Blume–Capel model on the triangular lattice, with J₁, J₂, J₃, J₄ and D

The infinite triangular lattice consists of the integer points (x, y), with metric R² = x² + xy + y². Each site has a spin S = 0 or ±1, and H = Σ J SᵢSⱼ + Σ D Sᵢ², counting each pair once, with couplings labelled by symmetry class.

class | R² | example | pairs per site
1 | 1 | (0,0) to (1,0) | 3
2 | 3 | (0,0) to (1,1) | 3
3 | 4 | (0,0) to (2,0) | 3
4 | 7 | (0,0) to (2,1) | 6

Bound the ground-state energy per site, E₀, for (J₁, J₂, J₃, J₄, D) = (−4, 1, −1, 1, −2), (−3, −1, 3, 2, −2), (5, 1, 2, 1, −3) and (−5, 1, −1, 1, 11).

With spatial averages Q = ⟨S²⟩ and C = ⟨SᵢSⱼ⟩, the energy per site is E = 3J₁C₁ + 3J₂C₂ + 3J₃C₃ + 6J₄C₄ + DQ. An inequality that holds in every state of a small cluster can be averaged over all the cluster's symmetry images. That makes it a linear constraint on these moments in any configuration, periodic or not. Below, a, b, c, … are the values on a cluster's sites, in order, and brackets give the classes of their pairs. Each step adds a constraint that the last optimum violates, and minimizes E again. The steps were picked from a wider search, with the final certificate known.

For (−4, 1, −1, 1, −2), E = −2Q − 12C₁ + 3C₂ − 3C₃ + 6C₄. Term by term, E ≥ −26 at the moments (Q, C₁, C₂, C₃, C₄) = (1, 1, −1, 1, −1).
On the triangle a (0,0), b (1,0), c (1,1) [ab, bc in class 1; ac in 2], the integer N = 2b−a−c has ⟨N⟩ = 0 and ⟨N²⟩ = 6Q − 8C₁ + 2C₂, so N(N−1) ≥ 0 gives L₁ = 3Q − 4C₁ + C₂ ≥ 0. It was −2 at the last optimum; now linear programming gives E ≥ −20 at (1, 1, 1, 1, −1).
On the triangle a (0,0), b (0,1), c (2,1) [ab in 1; bc in 3; ac in 4], (a−2b+c)(a−2b+c−1) ≥ 0 gives L₂ = 3Q − 2C₁ − 2C₃ + C₄ ≥ 0. It was −2; now E ≥ −37/2 at (1, 1/2, −1, 1/2, −1).
On the sites of L₂, −ab + ac − bc ≥ −1 in all 3³ states, so L₃ = 1 − C₁ − C₃ + C₄ ≥ 0. It was −1; now E ≥ −31/2 at (1, 1/2, −1, −1/2, −1).
On (3,0), (0,1), (1,3) [all pairs in class 4], ab + ac + bc ≥ −1 in all 3³ states, so L₄ = 1 + 3C₄ ≥ 0. It was −2; now E ≥ −27/2 at (1, 1/2, −1, 1/6, −1/3).
On the sites of L₁, −ab + ac − bc ≥ −1 in all 3³ states, so L₅ = 1 − 2C₁ + C₂ ≥ 0. It was −1; now E ≥ −12 at (1, 1, 1, −1/3, −1/3).
On (0,0), (1,0), (2,1) [ab in 1; bc in 2; ac in 4], −ab + ac − bc ≥ −1 in all 3³ states, so L₆ = 1 − C₁ − C₂ + C₄ ≥ 0. It was −4/3; now E ≥ −32/3 at (1, 5/9, 1/9, 1/9, −1/3).
The certificate is E + 32/3 = 3L₃ + (2/3)L₄ + 4L₅ + L₆ + 2(1 − Q), in which no term is negative. From above, a search of periodic cells suggests S = −1 where y ≡ 0, 1, 2 mod 6; otherwise S = +1 (6-site cell). Per cell SᵢSⱼ sums to 10 over 18, 2 over 18, 2 over 18 and −12 over 36 pairs, which matches the optimum, so E₀ = −32/3.
Relative to the ordering energy (a uniformly random configuration’s energy minus this one’s), −4/3 + 32/3 = 28/3, the gap went 164%, 100%, 84%, 52%, 30%, 14%, 0, and dropping one constraint reopens it to 21% (L₃), 14% (L₄), 30% (L₅) or 14% (L₆). For general couplings the multipliers are −3J₃ on L₃, (J₁ + 2J₂ + 2J₃ + 6J₄)/3 on L₄, J₂ + J₃ − J₁ on L₅, J₃ − J₁ − 2J₂ on L₆ and −D on (1 − Q). Varying D alone, the proof holds for D ≤ 0.

For (−3, −1, 3, 2, −2), E = −2Q − 9C₁ − 3C₂ + 9C₃ + 12C₄. With L₁ to L₆, E ≥ −61/3 at (1, 5/9, 1/9, −1, −1/3).
On (0,0), (1,0), (2,0) [ab, bc in 1; ac in 3], (2b−a−c)(2b−a−c−1) ≥ 0 gives L₇ = 3Q − 4C₁ + C₃ ≥ 0. It was −2/9; now E ≥ −20 at (1, 1/2, 1/6, −1, −1/3).
On (0,0), (2,0), (0,2) [all pairs in class 3], ab + ac + bc ≥ −1 in all 3³ states, so L₈ = 1 + 3C₃ ≥ 0. It was −2; now E ≥ −43/3 at (1, 5/9, 1/9, −1/3, −1/3).
On the sites of L₇, −ab + ac − bc ≥ −1 in all 3³ states, so L₉ = 1 − 2C₁ + C₃ ≥ 0. It was −4/9; now E ≥ −13 at (1, 1/3, 1/3, −1/3, −1/3).
On a (0,0), b (2,0), c (0,1), d (2,1), e (0,2), add these lines, whose means follow the arrows:
  −(ac + bd + ce) → −3C₁
  −(bc + de) → −2C₂
  ab + ae + be + cd → 4C₃
  −ad → −C₄
Over 3⁵ states the least sum is −2, so L₁₀ = 2 − 3C₁ − 2C₂ + 4C₃ − C₄ ≥ 0. It was −2/3; now E ≥ −12 at (1, 1/3, 0, −1/3, −1/3).
The certificate is E + 12 = (9/2)L₄ + (1/4)L₈ + (9/4)L₉ + (3/2)L₁₀ + 2(1 − Q). Take S = −1 where x − y ≡ 0, 1, 2, 3 mod 8; otherwise S = +1 (8-site cell). Per cell SᵢSⱼ sums to 8 over 24, 0 over 24, −8 over 24 and −16 over 48 pairs, which matches the optimum, so E₀ = −12.
Relative to the ordering energy, −4/3 + 12 = 32/3, the gap went 78%, 75%, 22%, 9.4%, 0, and dropping one constraint reopens it to 66% (L₄), 4.7% (L₈), 4.0% (L₉) or 9.4% (L₁₀). The simpler choice of S = −1 where y ≡ 0, 1 mod 4; otherwise S = +1 (4-site cell) has moments (1, 1/3, −1/3, −1/3, −1/3), so the certificate's nonzero term is L₁₀ = 2/3, and it lies (3/2)·(2/3) = 1 above the lower bound.

For (5, 1, 2, 1, −3), E = −3Q + 15C₁ + 3C₂ + 6C₃ + 6C₄. With L₁ to L₁₀, E ≥ −25 at (1, −1, −1, −1/3, −1/3).
On (0,0), (1,0), (0,1) [all pairs in class 1], ab + ac + bc ≥ −1 in all 3³ states, so L₁₁ = 1 + 3C₁ ≥ 0. It was −2; now E ≥ −15 at (1, −1/3, −1, −1/3, −1/3).
On (2,0), (0,1), (1,2) [all pairs in class 2], ab + ac + bc ≥ −1 in all 3³ states, so L₁₂ = 1 + 3C₂ ≥ 0. It was −2; now E ≥ −13 at (1, −1/3, −1/3, −1/3, −1/3).
On a (0,0), b (1,0), c (2,0), d (0,1), e (1,1), add:
  ab + ad + bc + bd + be + ce + de → 7C₁
  ae + cd → 2C₂
  ac → C₃
Over 3⁵ states the least sum is −2, so L₁₃ = 2 + 7C₁ + 2C₂ + C₃ ≥ 0. It was −4/3; now E ≥ −11 at (1, −1/3, 1/3, −1/3, −1/3).
On a (0,0), b (1,0), c (2,0), d (0,1), e (1,1), f (2,1), g (0,2), add:
  ab + ad + bc + bd + be + ce + cf + de + dg + ef + eg → 11C₁
  ae + bf + bg + cd + fg → 5C₂
  ac + ag + cg + df → 4C₃
  af → C₄
Over 3⁷ states the least sum is −3, so L₁₄ = 3 + 11C₁ + 5C₂ + 4C₃ + C₄ ≥ 0. It was −2/3; now E ≥ −53/5 at (1, −1/3, 7/15, −1/3, −1/3).
On a (0,0), b (1,0), c (2,0), d (0,1), e (1,1), f (2,1), g (0,2), k (1,2), add:
  2e² → 2Q
  2(be + ce + de + ef + eg + ek) + ab + ad + bc + bd + cf + dg + fk + gk → 20C₁
  2ae + bf + bg + cd + ck + dk + fg → 8C₂
  ac + ag + bk + cg + df → 5C₃
  af + ak → 2C₄
Over 3⁸ states the least sum is −3, so L₁₅ = 3 + 2Q + 20C₁ + 8C₂ + 5C₃ + 2C₄ ≥ 0. It was −4/15; now E ≥ −21/2 at (1, −1/3, 1/2, −1/3, −1/3).
On a (2,−1), b (0,0), c (1,0), d (2,0), e (0,1), f (1,1), g (2,1), k (0,2), l (1,2), add:
  ac + ad + bc + be + cd + ce + cf + df + dg + ef + ek + fg + fk + fl + gl + kl → 16C₁
  ab + af + bf + cg + ck + de + dl + el + gk → 9C₂
  ae + ag + bd + bk + cl + dk + eg → 7C₃
  ak + al + bg + bl → 4C₄
Over 3⁹ states the least sum is −4, so L₁₆ = 4 + 16C₁ + 9C₂ + 7C₃ + 4C₄ ≥ 0. It was −1/2; now E ≥ −31/3 at (1, −1/3, 5/9, −1/3, −1/3).
The certificate is E + 31/3 = (14/9)L₄ + (11/9)L₈ + (29/9)L₁₁ + (1/3)L₁₆ + 3(1 − Q). Take S = −1 where x − y ≡ 0, 1, 3 mod 6; otherwise S = +1 (6-site cell). Per cell SᵢSⱼ sums to −6 over 18, 10 over 18, −6 over 18 and −12 over 36 pairs, which matches the optimum, so E₀ = −31/3.
Relative to the ordering energy, −2 + 31/3 = 25/3, the gap went 176%, 56%, 32%, 8.0%, 3.2%, 2.0%, 0, and dropping one constraint reopens it to 17% (L₄), 7.0% (L₈), 18% (L₁₁) or 2.0% (L₁₆). As C₂ = 5/9 − (4/27)L₄ − (7/27)L₈ − (16/27)L₁₁ + (1/9)L₁₆, any configuration within ε of E₀ has 5/9 − (7/33)ε ≤ C₂ ≤ 5/9 + (1/3)ε.

For (−5, 1, −1, 1, 11), E = 11Q − 15C₁ + 3C₂ − 3C₃ + 6C₄. With L₁ to L₁₆, E ≥ −26/9 at (5/9, 7/15, 1/5, 1/5, −1/3).
On the sites of L₇, a² + 2b² + c² − 3ab + 2ac − 3bc ≥ 0 in all 3³ states, so L₁₇ = 2Q − 3C₁ + C₃ ≥ 0. It was −4/45, but (5/9, 4/9, 1/9, 2/9, −1/3) still reaches −26/9.
On a (1,−1), b (−2,0), c (0,0), d (0,1) [ac, cd in 1; ad in 2; bc in 3; ab, bd in 4], a² + c² + d² + ab − 2ac + 2ad − bc + bd − 2cd ≥ 0 in all 3⁴ states, so L₁₈ = 3Q − 4C₁ + 2C₂ − C₃ + 2C₄ ≥ 0. It was −7/9; now E ≥ −36/23 at (15/23, 13/23, 9/23, 9/23, −1/23).
On a (2,−1), b (1,0), c (2,0), d (−1,1), e (1,1), f (3,1), g (0,2), k (1,2), l (0,3), add:
  6e² + 3(a² + b² + c² + d² + f² + g² + k² + l²) → 30Q
  −3(ab + ac + gl + kl) − 4(be + ce + eg + ek) → −28C₁
  2(bg + ck) − 3(ae + bd + cf + dg + el + fk) → −14C₂
  −3(de + ef) − 4(bk + cg) → −14C₃
  3(ad + af + ag + ak + bf + bl + cd + cl + dk + dl + fg + fl) → 36C₄
Over 3⁹ states the least sum is −2, so L₁₉ = 1 + 15Q − 14C₁ − 7C₂ − 7C₃ + 18C₄ ≥ 0. It was −78/23; now E ≥ −40/33 at (25/33, 7/11, 3/11, 5/11, 1/11).
On the centred triangle a (1,−1), b (−1,0), c (0,0), d (0,1) [ac, bc, cd in 1; ab, ad, bd in 2], 2c² + ab − 2ac + ad − 2bc + bd − 2cd ≥ −1 in all 3⁴ states, so L₂₀ = 1 + 2Q − 6C₁ + 3C₂ ≥ 0. It was −16/33; now E ≥ −118/127 at (67/127, 57/127, 27/127, 49/127, 11/127).
On the regular hexagon a (1,0), b (2,0), c (0,1), d (2,1), e (0,2), f (1,2) [ab, ac, bd, ce, df, ef in 1; ad, ae, bc, bf, cf, de in 2; af, be, cd in 3], N = a−b−c+d+e−f has ⟨N⟩ = 0 and ⟨N²⟩ = 6Q − 12C₁ + 12C₂ − 6C₃, so N(N−1) ≥ 0 gives L₂₁ = Q − 2C₁ + 2C₂ − C₃ ≥ 0. It was −42/127; now E ≥ −1/3 at (2/3, 4/9, 1/9, 0, −2/9).
The certificate is E + 1/3 = (5/3)L₁₇ + (1/4)L₁₈ + (11/36)L₁₉ + (1/36)L₂₀ + (41/18)L₂₁. Take S = −1 where y ≡ 0, 1 mod 6; S = +1 for 3, 4; otherwise S = 0 (6-site cell). Per cell SᵢSⱼ sums to 8 over 18, 2 over 18, 0 over 18 and −8 over 36 pairs, which matches the optimum, so E₀ = −1/3.
Relative to the ordering energy, 22/3 + 1/3 = 23/3, the gap went 33%, 33%, 16%, 11%, 7.8%, 0, and dropping one constraint reopens it to 3.1% (L₁₇), 1.0% (L₁₈), 16% (L₁₉), 0.046% (L₂₀) or 7.8% (L₂₁). The simpler choice of S = 0 everywhere has moments (0, 0, 0, 0, 0), so the certificate's nonzero terms are L₁₉ = 1 and L₂₀ = 1, and it lies (11/36)·1 + (1/36)·1 = 1/3 above the lower bound.

The searches whose results were kept took 1 s.